Four estimates tested against bounds for Rydberg atoms with blockade on an open ladder of three rungs

The bonds ⟨ij⟩ are 1–2, 1–3, 2–4, 3–4, 3–5, 4–6, 5–6. Each atom is 0 or 1 (excited, at energy δ), and bonded atoms are never both excited. Each allowed flip has amplitude −g. On which side of the lowest eigenvalue E₀ do the usual estimates from three moments of a state φ fall?
  (a) g = 1; δ = −2; φ is spread over all configurations
  (b) g = 1; δ = 2; φ is spread over all configurations
  (c) g = 3; δ = 1; φ is built from a configuration of lowest energy

Bounds are rounded outwards (lower ones down, upper ones up), while estimates and Ritz values are rounded to the nearest. Percentages come from the rounded numbers as printed.

(a) No off-diagonal element is positive, so by Perron–Frobenius some ground state is nonnegative and has every symmetry. Up to the site permutations (1 5)(2 6) and (1 2)(3 4)(5 6), the amplitudes (with their weights) are ψ₁ on 000000 (1), ψ₂ on 100000 (4), ψ₃ on 001000 (2), ψ₄ on 100100 (4), ψ₅ on 100010 (2), ψ₆ on 100001 (2), ψ₇ on 100110 (2). The weight w counts the configurations that share an amplitude. H is symmetric for the squared norm Σ wψ², and ⟨H⟩ = Σ wψ(Hψ)/Σ wψ². On the amplitudes, H acts as
  (Hψ)₁ = −4ψ₂ − 2ψ₃
  (Hψ)₂ = −ψ₁ − 2ψ₂ − ψ₄ − ψ₅ − ψ₆
  (Hψ)₃ = −ψ₁ − 2ψ₃ − 2ψ₄
  (Hψ)₄ = −ψ₂ − ψ₃ − 4ψ₄ − ψ₇
  (Hψ)₅ = −2ψ₂ − 4ψ₅ − ψ₇
  (Hψ)₆ = −2ψ₂ − 4ψ₆
  (Hψ)₇ = −2ψ₄ − ψ₅ − 6ψ₇

φ = (1, 1, 1, 1, 1, 1, 1) has Hφ = (−6, −6, −5, −7, −7, −6, −9) and H²φ = (34, 38, 30, 48, 49, 36, 75). Its means of H, H² and H³ are −112/17, 758/17, −5228/17, so its energy is η = −112/17, with variance σ² = 342/289 and third central moment κ = 8948/4913. In the span of φ and Hφ, the Ritz values are η + y ± √(y² + σ²) with y = κ/(2σ²), here −995/171 ± √(5004169/8450649 + 342/289) ≈ −7.151, −4.486, and φ's squared overlap with the lower state is p = [1 + y/√(y² + σ²)]/2 ≈ 0.789.

For any positive ψ, the lowest level is a weighted average of the entry-by-entry ratios Hψ/ψ, as the overlap of ψ with that nonnegative ground state shows. So the least ratio is a lower bound (Barta), while ⟨H⟩ is an upper bound. ψ = (11, 14, 12, 26, 27, 9, 60) gives Hψ = (−80, −101, −87, −190, −196, −64, −439), with ratios of about −7.27, −7.21, −7.25, −7.31, −7.26, −7.11, −7.32. The least gives E₀ ≥ −439/60 ≥ −7.3167, and ⟨H⟩ = (−880 − 5656 − 2088 − 19760 − 10584 − 1152 − 52680)/(121 + 784 + 288 + 2704 + 1458 + 162 + 7200) ≤ −7.2973.

Hence −7.3167 ≤ E₀ ≤ −7.2973, a gap of 1.5% of the trial energy's depth below the best unsymmetrized configuration (at −6). Numerically (uncertified) E₀ ≈ −7.2979, so the lower bound has 97% of the slack.

Set against that enclosure, the estimates from φ (with the Ritz values and p unrounded) are
  Weinstein, η − σ: −7.676, below E₀
  Temple, η − σ²/(β − η) with the upper Ritz value for β: −7.151, above E₀
  Davidson, which multiplies the lower Ritz value's gain on η by 2 − p: −7.270, above E₀
  connected moments, η − σ⁴/κ: −7.357, below E₀
Temple's formula has returned the lower Ritz value, an upper bound: it needs a β that is at most the second level.

(b) Now
  (Hψ)₁ = −4ψ₂ − 2ψ₃
  (Hψ)₂ = −ψ₁ + 2ψ₂ − ψ₄ − ψ₅ − ψ₆
  (Hψ)₃ = −ψ₁ + 2ψ₃ − 2ψ₄
  (Hψ)₄ = −ψ₂ − ψ₃ + 4ψ₄ − ψ₇
  (Hψ)₅ = −2ψ₂ + 4ψ₅ − ψ₇
  (Hψ)₆ = −2ψ₂ + 4ψ₆
  (Hψ)₇ = −2ψ₄ − ψ₅ + 6ψ₇

φ = (1, 1, 1, 1, 1, 1, 1) has Hφ = (−6, −2, −1, 1, 1, 2, 3) and H²φ = (10, −2, 2, 4, 5, 12, 15). Its means of H, H² and H³ are 0/17, 86/17, 116/17, so η = 0, with σ² = 86/17 and κ = 116/17. The Ritz values are 29/43 ± √(841/1849 + 86/17) ≈ −1.674, 3.023, and p ≈ 0.644.

ψ = (32, 11, 10, 4, 4, 4, 2) gives Hψ = (−64, −22, −20, −7, −8, −6, 0), with ratios −2, −2, −2, −1.75, −2, −1.5, 0. The least gives E₀ ≥ −2, and ⟨H⟩ = (−2048 − 968 − 400 − 112 − 64 − 48)/(1024 + 484 + 200 + 64 + 32 + 32 + 8) = −910/461 ≤ −1.9739.

Hence −2 ≤ E₀ ≤ −1.9739, a gap of 1.3% of the trial energy's depth below the best unsymmetrized configuration (at 0). Numerically E₀ ≈ −1.9777, so the lower bound has 85% of the slack.

Set against that enclosure, the estimates from φ (with the Ritz values and p unrounded) are
  Weinstein: −2.249, below E₀
  Temple: −1.674, above E₀
  Davidson: −2.270, below E₀
  connected moments: −3.751, below E₀

(c) Now
  (Hψ)₁ = −12ψ₂ − 6ψ₃
  (Hψ)₂ = −3ψ₁ + ψ₂ − 3ψ₄ − 3ψ₅ − 3ψ₆
  (Hψ)₃ = −3ψ₁ + ψ₃ − 6ψ₄
  (Hψ)₄ = −3ψ₂ − 3ψ₃ + 2ψ₄ − 3ψ₇
  (Hψ)₅ = −6ψ₂ + 2ψ₅ − 3ψ₇
  (Hψ)₆ = −6ψ₂ + 2ψ₆
  (Hψ)₇ = −6ψ₄ − 3ψ₅ + 3ψ₇

φ = (1, 0, 0, 0, 0, 0, 0) has Hφ = (0, −3, −3, 0, 0, 0, 0) and H²φ = (54, −3, −3, 18, 18, 18, 0). Its means of H, H² and H³ are 0, 54, 54, so η = 0, with σ² = 54 and κ = 54. The Ritz values are 1/2 ± √(1/4 + 54) ≈ −6.865, 7.865, and p ≈ 0.534.

ψ = (48, 27, 23, 16, 17, 14, 12) gives Hψ = (−462, −258, −217, −154, −164, −134, −111), with ratios of about −9.625, −9.56, −9.43, −9.625, −9.65, −9.57, −9.25. The least gives E₀ ≥ −164/17 ≥ −9.6471, and ⟨H⟩ = (−22176 − 27864 − 9982 − 9856 − 5576 − 3752 − 2664)/(2304 + 2916 + 1058 + 1024 + 578 + 392 + 288) = −8187/856 ≤ −9.5642.

Hence −9.6471 ≤ E₀ ≤ −9.5642, a gap of 0.87% of the trial energy's depth below the best unsymmetrized configuration (at 0). Numerically E₀ ≈ −9.5648, so the lower bound has over 99% of the slack.

Set against that enclosure, the estimates from φ (with the Ritz values and p unrounded) are
  Weinstein: −7.348, above E₀
  Temple: −6.865, above E₀
  Davidson: −10.065, below E₀
  connected moments: −54.000, below E₀
Weinstein's interval η ± σ always holds some level, but here not the lowest.